Barta bounds for the 2pπ level of AlHe¹⁴⁺ at R = 1

An electron in ℝ³ has H = −½Δ − 13/r_A − 2/r_B in atomic units, with A and B fixed 1 apart. With ξ = r_A+r_B and η = r_B−r_A, 2pπ is ρe^(iφ)f(ξ)g(η), in cylindrical ρ and φ, where f has no node and g has no node. We enclose its energy E without any integral.

Bounds are rounded outwards (lower ones down, upper ones up). Gaps come from the printed bounds.

The atomic ψ = ρe^(iφ)exp(−(13/2)r_A) has Hψ/ψ = −169/8 − 2/r_B, which has no floor. With both cusps, ρe^(iφ)exp(−(13/2)r_A − r_B) has Hψ/ψ = −173/8 − (13/2)cos θ, where AB subtends θ at the electron, so −225/8 ≤ E ≤ −121/8.

For E = −2p², 2r_Ar_B(H−E) acts on fg as the sum of
X = −(ξ²−1)∂² − 4ξ∂ + p²(ξ²−1) − 15ξ and Y = −(1−η²)∂² + 4η∂ + p²(1−η²) − 11η.
X's lowest eigenvalue α and Y's lowest β grow with p and cancel at 2pπ, so α + β ≥ 0 at some p proves E ≥ −2p². By Barta's inequality they lie within the ranges of Xf/f and Yg/g for positive trial functions.

From below, take p = 3.43, t = (ξ−1)/(ξ+1) in [0,1), and f = (ξ+1)^(0.19) e^(−3.43ξ)h(t). Then Xf/f has the term (6.86×2.19 − 15)ξ ≥ 0.0234, and the rest is −1.683 − 0.226t − [t(1−t)²h″ + (2 − 15.34t − 0.38t²)h′]/h. Put h = exp(∫v dt) with v = 0.01. That makes the rest
−1.703 − 0.073t + 0.004t² − 0.0001t³,
which runs from −1.703 at t = 0 to −1.772 at 1. Adding the ξ term's 0.0234, α ≥ −1.75.
Put g = exp(∫v dη) with v = 2.8 + 0.49η. Then Yg/g = 11.765 − 11η − 11.765η² − (1−η²)(8.33 + 2.744η + 0.240η²) + 4η(2.8 + 0.49η)
= 3.435 − 2.544η − 1.715η² + 2.744η³ + 0.240η⁴,
whose turning and end values are 1.760 at η = −1, 4.009 at −0.39, 1.795 at 0.76 and 2.160 at 1. So β ≥ 1.76, α + β ≥ 0.01, and E ≥ −2(3.43)² ≥ −23.53. Here and below, coefficients are shown rounded, but each step and value uses the exact ones.

From above, take p = 3.38, and f = (ξ+1)^(0.21) e^(−3.38ξ)h(t). Then Xf/f has the term (6.76×2.21 − 15)ξ ≤ −0.0604, and the rest is −1.8396 − 0.2541t − [t(1−t)²h″ + (2 − 15.1t − 0.42t²)h′]/h. Put h = exp(∫v dt) with v = 0.02. That makes the rest
−1.8796 + 0.0475t + 0.0092t² − 0.0004t³,
which runs from −1.8796 at t = 0 to −1.8233 at 1. Adding the ξ term's −0.0604, α ≤ −1.883.
Put g = exp(∫v dη) with v = 3.12 + 0.09η. Then Yg/g = 11.4244 − 11η − 11.4244η² − (1−η²)(9.8244 + 0.5616η + 0.0081η²) + 4η(3.12 + 0.09η)
= 1.6 + 0.9184η − 1.2481η² + 0.5616η³ + 0.0081η⁴,
which runs from −1.1200 at η = −1 to 1.8400 at 1. So β ≤ 1.840, α + β ≤ −0.043, and E ≤ −2(3.38)² ≤ −22.84.

At p = 3.43, α's floor −1.75 becomes −1.89 without the coefficient 0.01. At p = 3.43, β's floor 1.76 becomes −9.04 without the coefficient 2.8 and −0.20 without the coefficient 0.49. Without (ξ+1)^(0.19), Xf/f would fall like −1.28ξ and give no bound.

Tuning p and the polynomials in the two exponents, of the listed degrees in t and η, gives these bounds on E. It starts from a fit to the finite-difference results below. The slack is how far the floors lie under α and β at the true p.
degrees | lower | upper | gap/(−E) | slack under α, β | time
0, 0 | −74.9 | −7.4 | 293% | 0.2, 13 | 2 ms
0, 1 | −28.2 | −22.9 | 23% | 0.2, 2 | 20 ms
1, 2 | −23.35 | −23.04 | 1.3% | 4×10⁻⁵, 0.2 | 50 ms
1, 3 | −23.108 | −23.059 | 0.21% | 4×10⁻⁵, 0.03 | 50 ms
2, 4 | −23.0683 | −23.0622 | 0.026% | <10⁻⁶, 0.003 | 60 ms
3, 6 | −23.06319 | −23.06296 | 0.0010% | <10⁻⁶, 9×10⁻⁵ | 90 ms
4, 8 | −23.0630429 | −23.0630383 | 2.0×10⁻⁵% | <10⁻⁶, 2×10⁻⁶ | 0.2 s

Finite differences, uncertified, give E ≈ −23.0630 and α = −β ≈ −1.867. At degree 2, the best Yg/g touches its floor at −1.00 (weight 0.06) and 0.75 (weight 0.94), the weights being the Lagrange multipliers of the search for the highest floor. As a distribution these have ⟨η⟩ = 0.65 and ⟨η²⟩ = 0.59, against the true 0.71 and 0.55.